Order of two Bloch levels at k = (0, 0, 1) in a body-centred tetragonal lattice with space group I4₁22

A particle in the infinite continuum has H = −∇² + V, with

V = 0.5 C₁ + 0.8 C₂
C₁ = cos x cos z + cos x sin z + cos y cos z − cos y sin z
C₂ = sin x sin y

The coordinates are the phases bᵢ·r of the conventional cell's reciprocal basis, so ∇² = ∂x² + ∂y² + 0.75∂z², with energies in units of ħ²b₁²/2m. Reciprocal vectors G = (h, j, l) have integer entries with h + j + l even, and |G|² = h² + j² + 0.75l².

At Bloch vector k = (0, 0, 1), sector A is odd under (x, y, z) → (−y, x + π, z + π/2) and (−y, −x, −z). Sector B is even under (−y, −x, −z), and odd under (−x, y + π, −z + π/2). Bound their lowest levels, E_A and E_B, and Δ = E_B − E_A.

Bounds are rounded outwards (lower ones down, upper ones up). Percentages, and bounds on Δ for this V, come from the printed numbers.

Term by term V ≥ −(0.5×4 + 0.8×1) = −2.8, and subdividing the cell proves V ≥ v = −1.12.

Sector A has symmetrized waves of kinetic energy 1, 2.75, 4, …, of which eight are needed.

function | kinetic energy t | mean square
f₁ = sin x + sin y | 1 | 1
f₂ = sin(x + y) cos z − sin(x − y) sin z | 2.75 | 1/2
f₃ = sin x sin 2z − sin y sin 2z | 4 | 1/2
f₄ = sin 2x cos z + sin 2x sin z + sin 2y cos z − sin 2y sin z | 4.75 | 1
f₅ = cos 2x sin y + sin x cos 2y | 5 | 1/2
f₆ = cos 2x sin y sin 2z − sin x cos 2y sin 2z | 8 | 1/4
f₇ = sin 2x cos y cos 2z + cos x sin 2y cos 2z | 8 | 1/4
f₈ = sin(2x + 2y) cos z + sin(2x − 2y) sin z | 8.75 | 1/2

C₁f₁ = f₂ + (1/2) f₄
C₂f₁ = (1/2) f₁ − (1/2) f₅
Vf₁ = 0.4 f₁ + 0.5 f₂ + 0.25 f₄ − 0.4 f₅
C₁f₂ = (1/2) f₁ − (1/2) f₃ + (1/2) f₅ + (1/2) f₆ + (1/2) f₇
C₂f₂ = (1/4) f₄ − (1/4) f₈
Vf₂ = 0.25 f₁ − 0.25 f₃ + 0.2 f₄ + 0.25 f₅ + 0.25 f₆ + 0.25 f₇ − 0.2 f₈

So f₁ has energy θ = 1 + 0.4 = 1.4, and squared couplings (after normalization) w₂ = 0.5²/2 = 0.125, w₄ = 0.25² = 0.0625 and w₅ = 0.4²/2 = 0.08. Orthogonal to f₁ and f₂, H ≥ t + v ≥ 4 − 1.12 = 2.88. So E = 1.254 is a lower bound if the Schur complement of H − E on f₁ and f₂ is nonnegative. Each other function lowers that by at most the product of its couplings over t + v − E, which leaves [[a, b], [b, c]], with
a = 0.146 − 0.0625/2.376 − 0.08/2.626 ≥ 0.0892
c = 0.748 − 0.03125/1.626 − 0.04/2.376 − 0.03125/2.626 − 0.03125/5.626 − 0.02/6.376 ≥ 0.6913
|b| = |0.25 − 0.05/2.376 + 0.05/2.626| ≤ 0.248
As a > 0 and ac ≥ b², E_A ≥ 1.254. From above, f₁ + u f₂ has energy (1.4 + 0.5 u + 1.375 u²)/(1 + 0.5 u²), and u = −0.35 gives E_A ≤ 1.314.

Sector B starts at t = 1, 2.75, 4, …, of which eight are needed.

function | t | mean square
g₁ = sin x − sin y | 1 | 1
g₂ = sin(x + y) sin z − sin(x − y) cos z | 2.75 | 1/2
g₃ = sin x sin 2z + sin y sin 2z | 4 | 1/2
g₄ = sin 2x cos z + sin 2x sin z − sin 2y cos z + sin 2y sin z | 4.75 | 1
g₅ = cos 2x sin y − sin x cos 2y | 5 | 1/2
g₆ = cos 2x sin y sin 2z + sin x cos 2y sin 2z | 8 | 1/4
g₇ = sin 2x cos y cos 2z − cos x sin 2y cos 2z | 8 | 1/4
g₈ = sin(2x + 2y) sin z + sin(2x − 2y) cos z | 8.75 | 1/2

C₁g₁ = −g₂ + (1/2) g₄
C₂g₁ = −(1/2) g₁ − (1/2) g₅
Vg₁ = −0.4 g₁ − 0.5 g₂ + 0.25 g₄ − 0.4 g₅
C₁g₂ = −(1/2) g₁ + (1/2) g₃ + (1/2) g₅ + (1/2) g₆ − (1/2) g₇
C₂g₂ = (1/4) g₄ − (1/4) g₈
Vg₂ = −0.25 g₁ + 0.25 g₃ + 0.2 g₄ + 0.25 g₅ + 0.25 g₆ − 0.25 g₇ − 0.2 g₈

Here θ = 1 − 0.4 = 0.6, and w₂ = 0.5²/2 = 0.125, w₄ = 0.25² = 0.0625 and w₅ = 0.4²/2 = 0.08. Keeping g₁ and g₂, with E = 0.498 below 4 − 1.12:
a = 0.102 − 0.0625/3.132 − 0.08/3.382 ≥ 0.0583
c = 1.126 − 0.03125/2.382 − 0.04/3.132 − 0.03125/3.382 − 0.03125/6.382 − 0.02/7.132 ≥ 1.0831
|b| = |−0.25 − 0.05/3.132 + 0.05/3.382| ≤ 0.2512
As a > 0 and ac ≥ b², E_B ≥ 0.498. From above, g₁ + u g₂ has energy (0.6 − 0.5 u + 1.375 u²)/(1 + 0.5 u²), and u = 0.23 gives E_B ≤ 0.544.

So far −0.816 ≤ Δ ≤ −0.71, which already puts B lower. Now let P project on a sector's n functions of least kinetic energy, listed above or not. Ritz's upper bound ignores the rest. Schur's lower bound keeps the couplings to them, but lowers V to −1.12 among them. Aronszajn's lowers W = V + 1.12 ≥ 0 to WP(PWP)⁻¹PW, and also bounds the second level, which Temple's inequality needs.

sector | n | Ritz (upper) | Schur | Aronszajn | Temple | (upper − best lower)/splitting | time
A | 1 | 1.40 | 1.10 | 1.14 | 0.86 | 34% | 4 ms
A | 3 | 1.312 | 1.255 | 1.258 | 1.199 | 7.1% | 3 ms
A | 7 | 1.27394 | 1.27293 | 1.27297 | 1.26912 | 0.13% | 3 ms
A | 16 | 1.2730915 | 1.2730885 | 1.2730885 | 1.2730623 | 0.00039% | 4 ms
B | 1 | 0.60 | 0.45 | 0.47 | 0.38 | 17% | 4 ms
B | 3 | 0.543 | 0.498 | 0.502 | 0.474 | 5.4% | 4 ms
B | 7 | 0.50932 | 0.50887 | 0.50888 | 0.50773 | 0.058% | 5 ms
B | 16 | 0.5089253 | 0.5089238 | 0.5089238 | 0.5089155 | 0.00020% | 4 ms

Hence −0.7641677 ≤ Δ ≤ −0.7641632, and B is lower. Among all the levels at this k (uncertified), E_A is band 6 and E_B is band 3.

First-order perturbation theory gives Δ = −0.8. Second order gives 1.4 − 0.125/1.75 − 0.0625/3.75 − 0.08/4 ≈ 1.292 for A, which is provably too high, by about 2.5% of |Δ|. For B it gives 0.6 − 0.125/1.75 − 0.0625/3.75 − 0.08/4 ≈ 0.492, which is provably too low, by about 2.2% of |Δ|.

By Hellmann–Feynman, ⟨C⟩ is a level's slope in that term's amplitude. The means in the converged states are uncertified, and the last column is proved.

term | mean in f₁ | in state A | in g₁ | in state B | Δ without the term
C₁ | 0 | −0.41 | 0 | −0.28 | [−0.799, −0.798]
C₂ | 1/2 | 0.42 | −1/2 | −0.53 | [−0.000001, 0.000001]